Relaxation rate of a facilitated spin chain with a softened constraint

In equilibrium the sites of an infinite chain independently hold 0 or 1, with probabilities 2/3 and 1/3. Site i is redrawn at rate 1 if all of {i + 1, i + 2} are 1, and at rate 1/10 otherwise. Bound the generator's gap Δ.

All bounds are rounded outwards (lower ones down, upper ones up). The percentage width comes from the printed bounds, as does the percentage after “at least”, which is rounded down.

Minus the generator is H = Σhᵢ, where hᵢ = g(1 − average over site i), and the rate g depends on the context, which is written with a dot for that site. Comparison with independent sites gives Δ ≥ 1/10.

On 2 free sites (in parentheses) between fixed ones, the nonzero blocks of H are
(00,01,10,11)00 (and 1 more with this spectrum): [[2,−1,−1,0], [−2,3,0,−1], [−2,0,3,−1], [0,−2,−2,4]]/30, eigenvalues 0, 1/10 (×2), 1/5
(00,01,10,11)10: [[2,−1,−1,0], [−2,12,0,−10], [−2,0,3,−1], [0,−20,−2,22]]/30, characteristic polynomial x(10x − 1)(50x² − 60x + 7), eigenvalues 0, 1/10, (6 − √22)/10, (6 + √22)/10
(00,01,10,11)11: [[11,−10,−1,0], [−20,30,0,−10], [−2,0,12,−10], [0,−20,−20,40]]/30, characteristic polynomial x(x − 1)(10x² − 21x + 5), eigenvalues 0, (21 − √241)/20, 1, (21 + √241)/20

On 3 free sites, the slowest blocks of H are
(000,001,010,011,100,101,110,111)00 (and 1 more with this spectrum): [[3,−1,−1,0,−1,0,0,0], [−2,4,0,−1,0,−1,0,0], [−2,0,4,−1,0,0,−1,0], [0,−2,−2,14,0,0,0,−10], [−2,0,0,0,4,−1,−1,0], [0,−2,0,0,−2,5,0,−1], [0,0,−2,0,−2,0,5,−1], [0,0,0,−20,0,−2,−2,24]]/30, characteristic polynomial x(10x − 1)²(5x − 1)²(250x³ − 375x² + 110x − 8), eigenvalues 0, 1/10 (×2), 0.113, 1/5 (×2), 0.249, …
(000,001,010,011,100,101,110,111)10: [[3,−1,−1,0,−1,0,0,0], [−2,13,0,−10,0,−1,0,0], [−2,0,4,−1,0,0,−1,0], [0,−20,−2,32,0,0,0,−10], [−2,0,0,0,4,−1,−1,0], [0,−2,0,0,−2,14,0,−10], [0,0,−2,0,−2,0,5,−1], [0,0,0,−20,0,−20,−2,42]]/30, characteristic polynomial x(10x − 1)(50x² − 60x + 7)(1000x⁴ − 2600x³ + 1490x² − 300x + 19), eigenvalues 0, 1/10, 0.124, (6 − √22)/10, 0.231, …

Upper bounds. A test function Σₓe^(ikx)uₓ gives Δ ≤ f/S, its Dirichlet form over its variance, per site. Below, [w] is 1 where the string w occurs and 0 elsewhere. For u = [010] at k = π, f sums probability × rate × |change|² over one direction of each move that contributes: 0(1→0)0 4/27 × 1/15 × 1; 0(1→0)10 4/81 × 1/15 × 1; 01(1→0)0 4/81 × 1/15 × 1; 01(1→0)10 4/243 × 1/15 × 4; 01(1→0)11 2/243 × 2/3 × 1; 11(1→0)10 2/243 × 1/15 × 1. S is the Fourier sum of the covariances at all distances, and both come from unrounded values. The best few distinct bounds from each length of string, with k the best multiple of π/2 or π/3 for each u:
u | mean | covariance at distance 0, 1, … | k | S | f | Δ ≤
[0] | 2/3 | 2/9 | 0 | 2/9 | 2/45 | 1/5
[00] | 4/9 | 20/81, 8/81 | 0 | 4/9 | 26/405 | 13/90
[10] | 2/9 | 14/81, −4/81 | π | 22/81 | 16/405 | 8/55
[000] | 8/27 | 152/729, 80/729, 32/729 | 0 | 376/729 | 272/3645 | 34/235
[010] | 4/27 | 92/729, −16/729, 8/729 | π | 140/729 | 98/3645 | 7/50
[0000] | 16/81 | 1040/6561, 608/6561, 320/6561, 128/6561 | 0 | 3152/6561 | 0.0749 | 0.156
[00000] | 32/243 | 0.114, 0.0704, 0.0412, 0.0217, … | 0 | 0.398 | 0.0684 | 0.172
[000000] | 64/729 | 0.0801, 0.0508, 0.0313, 0.0183, … | 0 | 0.308 | 0.0587 | 0.191
Optimizing u on 2, 3, 7, 9 sites (2, 4, 64, 256 parameters, 0.5 s) gives Δ ≤ 0.144, 0.1284, 0.120976, 0.120950.

Lower bounds. Let εₘ be the least nonzero level of m consecutive terms with the worst fixed boundary. Terms more than 2 apart commute, so their products are ≥ 0, and ‖h‖ ≤ 1. Squaring the block and adding its translates, as Knabe did, then gives Δ ≥ (mεₘ − 2²)/(m − 2), which no length below makes positive. More flexibly, a semidefinite program makes Σᵢⱼhᵢhⱼ/(m − |i − j|) − γΣhᵢ/m + Y⊗1 − 1⊗Y ≥ 0 on the block, where Y acts on the excited states of m − 1 terms, within each class of strings that they connect. Over all translates Y cancels and only distant products are missing, so H² ≥ γH and Δ ≥ γ.
m | largest matrix | εₘ ≥ | that boundary | unknowns in Y | γ | seconds
3 | 8 | 1/10 | …00 | 24 | fails (≈ −0.024) | 0.01
4 | 16 | 1/10 | …00 | 112 | 0.109 | 0.04
5 | 32 | 1/10 | …00 | 480 | 0.1198 | 0.1
6 | 64 | 1/10 | …00 | 1984 | 0.12076 | 2
7 | 128 | 0.099999 | …00 | 8064 | 0.120920 | 88
8 | 256 | 0.099999 | …00 | – | not run | 0.2

What mattered at m = 6. Each version of that inequality is limited by a worst block state (uncertified), whose products at distance 0, 1, … add up to about the best γ, in units of its energy. With Y = 0 it has ≈0, ≈0, ≈0, 86, 5, 9% of its energy on successive terms, whereas Y forces equal shares.
version | % of its energy in the leading contexts | products by distance | γ
Y = 0 | ·11: 41, ·00: 31, ·10: 15, ·01: 13 | 0.4708, −0.1147, −0.3018, ≈0, ≈0, ≈0 | 0.0542
no products beyond distance 2 | ·00: 51, ·10: 21, ·01: 17, ·11: 11 | 0.202, −0.045, −0.051 | 0.105
full | ·00: 55, ·10: 22, ·01: 15, ·11: 8 | 0.169, −0.032, −0.024, 0.006, 0.001, 0.0002 | 0.12076

So 0.120920 ≤ Δ ≤ 0.120950, a width of 0.025% of the upper bound. The level ε₈ ≤ 0.100001, with ≈0, ≈0, ≈0, ≈0, ≈0, ≈0, 40, 60% of its energy on successive terms (averaged over its degenerate states), lies at least 17% below Δ: the ends put it inside the bulk gap.